Delsarte–Yudin bounds for 55 particles on the sphere S⁵ with the soft-core repulsion 1/(1 + r³)

N = 55 classical particles lie on the unit sphere in ℝ⁶, and r is the chord between two. The energy E sums 1/(1 + r³) over all 1485 pairs, and E₀ is its minimum. Particles may coincide.

Bounds, including those on the energy's second difference in N, are rounded outwards (lower ones down, upper ones up). Gaps and the slack on the trial come from the printed bounds, and shares of the slack are rounded so that they add up.

Write 1/(1 + r³) as f(t), with t = x·y = 1 − r²/2. The zonal polynomials of S⁵ are P₁ = t, P₂ = (6t² − 1)/5, P₃ = (8t³ − 3t)/5, P₄ = (80t⁴ − 48t² + 3)/35, P₅ = (24t⁵ − 20t³ + 3t)/7, … By the addition theorem, each structure factor S_k = 1 + (2/55) Σ_pairs P_k(t) is a sum of squares. For h = Σ c_k P_k,
E = 1512.5 c₀ − 27.5 h(1) + Σ_pairs (f − h) + 27.5 Σ_(k≥1) c_k S_k,
so E₀ ≥ 1512.5 c₀ − 27.5 h(1) if h ≤ f and c₁, c₂, … ≥ 0. Numerically f = 0.309 + 0.364 P₁ + 0.258 P₂ + 0.123 P₃ + 0.0302 P₄ − 0.0131 P₅ − 0.0236 P₆ − 0.0197 P₇ + … The negative P₅ term rules out h = f.

Linear programs find h, and interval arithmetic proves h ≤ f. The dual optimum (uncertified) gives a particle w partners at each contact point t, and its first negative S_k shows the least degree worth trying next.
degree | t (w) with w ≥ 0.01 | f(t) | lower bound | next S_k ≤ −0.002 (k ≤ 14) | seconds
1 | −0.019 (54) | 0.256 | 380.0 | S₂ = −9.8 | 0.08
2 | −1 (7.3), 0.135 (46.7) | 0.111, 0.305 | 414.4 | S₃ = −9.9 | 0.08
3 | −0.453 (23.8), 0.319 (29.9), 1 (0.24) | 0.168, 0.386, 1 | 434.521 | S₄ = −2.0 | 0.06
4 | −0.5 (20.4), 0.25 (32.6), 1 (1) | 0.161, 0.352, 1 | 434.845 | – | 0.07

The best of 300 descents puts the particles on 27 sites, to within r = 0.02: 1 site holding 3 and 26 sites holding 2. Pairs of sites lie at t = −0.522 (×40), −0.502 (×5), −0.499 (×10), −0.488 (×80), 0.221 (×16), 0.239 (×80), 0.249 (×40), 0.268 (×80). Its S_k start 0.00013, 0.0036, 0.032, 0.041, 4.9, 3.4, 0.036. Its verified energy gives 434.845 ≤ E₀ ≤ 434.983. Random positions average 459.40, so the correlation energy (the amount that the upper bound saves) is 24.42. Relative to the correlation energy, the gap is 225% at degree 1, 84% at 2, 1.9% at 3 and 0.57% at 4.

A short certificate is exactly
h = 0.305682 + 0.35244 P₁ + 0.23239 P₂ + 0.09894 P₃ + 0.01054 P₄,
with h ≤ f proved on 33 subintervals. It has h(1) = 0.999992 against f(1) = 1, so E₀ ≥ 434.844. Its slack on the trial is 0.139. From unrounded values, the S_k supply 89.4% of that, including S₂ (16.9%), S₃ (62.9%) and S₄ (8.7%). The table shares out the rest, assigning the trial's pairs to the nearest local minimum of f − h.
t | P₁, P₂, P₃, P₄ | f | h | pairs | share of slack
−0.5 | −0.5, 0.1, 0.1, −0.114 | 0.161390 | 0.161390 | 560 | 2.5%
0.25 | 0.25, −0.125, −0.125, 0.009 | 0.352470 | 0.352470 | 896 | 7.9%
1 | 1, 1, 1, 1 | 1.000000 | 0.999992 | 29 | 0.2%

The same h gives E₀ ≥ 0.152841N² − 0.499996N for every N.
N | lower | trial's sites × occupancy | upper
53 | 402.830 | 26×2 + 1×1 | 402.952
54 | 418.684572 | 27×2 | 418.685323
55 | 434.844 | 1×3 + 26×2 | 434.983
56 | 451.309 | 1×3 + 26×2 + 1×1 | 451.600
57 | 468.080 | 2×3 + 25×2 + 1×1 | 468.467
With the best bounds for 55, this puts E₀(56) − 2E₀(55) + E₀(54) between 0.02 and 0.60.

Must particles come close? If all pairs have r ≥ r₀, h ≤ f is only needed there, and degree 14 gives E ≥ 434.853 for r₀ = 0.02, E ≥ 434.895 for r₀ = 0.05 and E ≥ 435.033 for r₀ = 0.1. The last exceeds the upper bound, so every ground state has a pair with r < 0.1.